Beyond T2 with three-electron density matrices: cyanamide (H₂NCN) with C–N2 at 1.4 Å, (8e, 7o)

The model geometry is Cs, with these bond lengths in Å: C–N1 1.33; C–N2 1.16; N1–H1, N1–H2 1.01. Angles: N1–C–N2 180°, H1–N1–C 118°, H1–N1–H2 116°. From there C–N2 is set to 1.4 Å, the pieces moving rigidly. H is the Coulomb Hamiltonian of 8 electrons in the 7 natural orbitals of a ¹A′ CASSCF/cc-pVDZ solution, with 7 inner orbitals (6 a′, 1 a″) kept full. This finite model is defined by its integrals in double precision, and its lower bounds say nothing about the continuum.

Orbitals (Cs labels; main atomic weights):
1 (a′): on N2; N2 2s 87%
2 (a′): σ(C–N2); N2 2p 56%, C 2s 23%
3 (a′): π(C–N2); N2 2p 63%, C 2p 33%
4 (a″): π(C–N2); N2 2p 52%, C 2p 47%
5 (a″): π*(C–N2); C 2p 49%, N2 2p 48%
6 (a′): π*(C–N2); C 2p 54%, N2 2p 36%
7 (a′): σ*(C–N2); N2 2p 39%, C 2s 35%

The determinant Φ with occupations |2222000⟩ lies at −147.8121 hartree. E is H's lowest singlet eigenvalue, in millihartree (mEh) from there, and −E will be called the correlation energy. How much of the gap that the two-electron conditions leave do the four three-electron conditions close, and which of them matter?

Energy bounds are rounded outwards (lower ones down, upper ones up). The gaps and percentages that follow come from the printed numbers, except the last sentence's shares, which are rounded to add up to 100%.

⟨H⟩ is linear in the one- and two-electron density matrices (the moments), so its minimum under conditions that every state obeys is a lower bound, here certified in interval arithmetic. The minimizing moments are called the optimum. With annihilators a, occupations n = a†a and their total N, ⟨B†B⟩ ≥ 0 for any linear combination B of monomials aa (D), a†a† (Q) or a†a (G). For aaa (T1) or a†aa (T2), the three-electron terms cancel in ⟨B†B + BB†⟩ ≥ 0. The moments are spin-invariant, and obey the sum rules ⟨X(N − 8)⟩ = ⟨XS_z⟩ = 0 for X = 1 or a†a.

Full CI (260 ¹A′ functions) gives a state Ψ with the leading weights |2222000⟩ 0.885, |2220200⟩ 0.028, |2211110⟩ 0.025, |2202020⟩ 0.019, |2121101⟩ 0.012, |2112011⟩ 0.012. Ψ proves E ≤ −171.1950 and is numerically exact, so a lower bound's gap to that is its own slack. With two-electron moments alone:
conditions | E ≥ | gap | gap over −E | seconds
DQG | −182.90 | 11.705 | 6.8% | 0.2
DQG+T1 | −179.16 | 7.965 | 4.7% | 0.3
DQG+T1+T2 | −172.933 | 1.738 | 1.0% | 2.1

T1 and T2 each ask only that a sum of two squares be positive. With three-electron moments as further unknowns, each square can be held positive alone: ⟨B†B⟩ ≥ 0 for B of type aaa (D3) and a†a†a† (Q3), which add up to T1, and a†aa (E3) and a†a†a (F3), which add up to T2. The sum rules, now also with X = a†a†aa, tie the 56 electron triples to the 28 pairs. The unknowns grow from 365 to 3,903, and the new conditions are matrices of these sizes, by spatial symmetry.
operators | a′ | a″
D3, Q3, spin 1/2 | 60 | 52
D3, Q3, spin 3/2 | 15 | 20
E3, F3, spin 1/2 | 185 | 158
E3, F3, spin 3/2 | 75 | 72

Each line below adds some of them to DQG+T1+T2. An eigenvalue is the least value of a condition's mean square over B with coefficients of norm 1, and the last column has those below −10⁻⁵ of the conditions left out, at the optimum found. That optimum is uncertified. Its three-electron moments do not enter ⟨H⟩ and need not be unique, so one violated inequality can sometimes be mended at no cost, even where the whole condition cannot.
added | E ≥ | gap over −E | share of the DQG+T1+T2 gap closed | seconds | eigenvalues
D3 and Q3 | −172.932 | 1.0% | 0.1% | 54 | E3 −0.0079, F3 −0.0079
E3 | −171.616 | 0.25% | 76% | 55 | Q3 −0.00069, F3 −0.0012
F3 | −171.398 | 0.12% | 88% | 54 | D3 −0.00020, Q3 −0.00002, E3 −0.00056
E3 and F3 | −171.3155 | 0.070% | 93% | 61 | –
all four | −171.3147 | 0.070% | 93% | 67 | –

With D3 and Q3, the optimum violates F3, for example on orbitals 1 [on N2] and 5, 6 [π*(C–N2)]. Take B₁ = a†₅↑a†₆↑a₁↓, B₂ = a†₁↑a†₆↑a₅↓ and B₃ = a†₁↑a†₅↑a₆↓.
rounded mean of | Ψ | optimum
B₁†B₁ = n₁↓(1−n₅↑)(1−n₆↑) = n₁↓ − n₁↓n₅↑ − n₁↓n₆↑ + n₁↓n₅↑n₆↑ | 0.9045 | 0.9001
B₂†B₂ = (1−n₁↑)n₅↓(1−n₆↑) | 0.0015 | 0.0011
B₃†B₃ = (1−n₁↑)(1−n₅↑)n₆↓ | 0.0008 | 0.0004
B₁†B₂ = −(1−n₆↑)a†₁↑a†₁↓a₅↓a₅↑ | 0.0319 | 0.0325
B₁†B₃ = (1−n₅↑)a†₁↑a†₁↓a₆↓a₆↑ | −0.0231 | −0.0238
B₂†B₃ = −(1−n₁↑)a†₅↑a†₅↓a₆↓a₆↑ | −0.0010 | −0.0001
For B = B₁ − 11B₂ + 13B₃, the last column gives ⟨B†B⟩ = 0.9001 + 121×0.0011 + 169×0.0004 − 22×0.0325 − 26×0.0238 + 286×0.0001 = −0.2044, against 0.2048 in Ψ. T2 lets this pass, because the optimum's ⟨BB†⟩ is about 13, which makes up for it. Imposing this 3×3 block alone gains next to nothing.

With E3, the optimum violates F3, for example on orbitals 1 [on N2] and 3, 4 [π(C–N2)]. Take B₁ = a†₁↑a†₃↑a₃↓ and B₂ = a†₁↑a†₄↑a₄↓.
rounded mean of | Ψ | optimum
B₁†B₁ = (1−n₁↑)(1−n₃↑)n₃↓ = n₃↓ − n₁↑n₃↓ − n₃↑n₃↓ + n₁↑n₃↑n₃↓ | 0.00013 | 0.00008
B₂†B₂ = (1−n₁↑)(1−n₄↑)n₄↓ | 0.00010 | −0.00001
B₁†B₂ = (1−n₁↑)a†₃↓a†₄↑a₄↓a₃↑ | 0.00000 | 0.00009
The last column's −0.00001 for B₂ is already impossible, and the cross term makes it worse. For B = B₁ − B₂, ⟨B†B⟩ = 0.00008 − 0.00001 − 2×0.00009 = −0.00011, against 0.00023 in Ψ. T2 lets this pass, because the optimum's ⟨BB†⟩ is about 0.057, which makes up for it. Imposing this 2×2 block alone gains next to nothing.

The optima can be compared with Ψ. In this selection, n with no arrow counts both spins, and S is an orbital's spin.
rounded mean of | Ψ | all four | DQG+T1+T2 | DQG
n₁ | 1.993 | 1.993 | 1.993 | 1.989
n₂ | 1.957 | 1.957 | 1.956 | 1.952
n₃ | 1.911 | 1.911 | 1.908 | 1.899
n₄ | 1.893 | 1.892 | 1.890 | 1.879
n₅ | 0.112 | 0.112 | 0.115 | 0.129
n₆ | 0.091 | 0.092 | 0.095 | 0.104
n₇ | 0.043 | 0.043 | 0.044 | 0.048
a†₅↑a†₅↓a₄↓a₄↑ | −0.171 | −0.171 | −0.172 | −0.182
a†₆↑a†₆↓a₃↓a₃↑ | −0.144 | −0.145 | −0.147 | −0.150
a†₇↑a†₇↓a₂↓a₂↑ | −0.074 | −0.074 | −0.074 | −0.075
S₃·S₆ | −0.021 | −0.021 | −0.020 | −0.021
S₄·S₅ | −0.020 | −0.020 | −0.019 | −0.018

So −171.3147 ≤ E ≤ −171.1950. The three-electron conditions divide the gap by about 1.738/0.1197 = 15, for 32 times the run time. What is left is the sum of the certificate's squares in Ψ. In the one found, before rounding, F3 holds 73%, E3 holds 26% and the others 1%.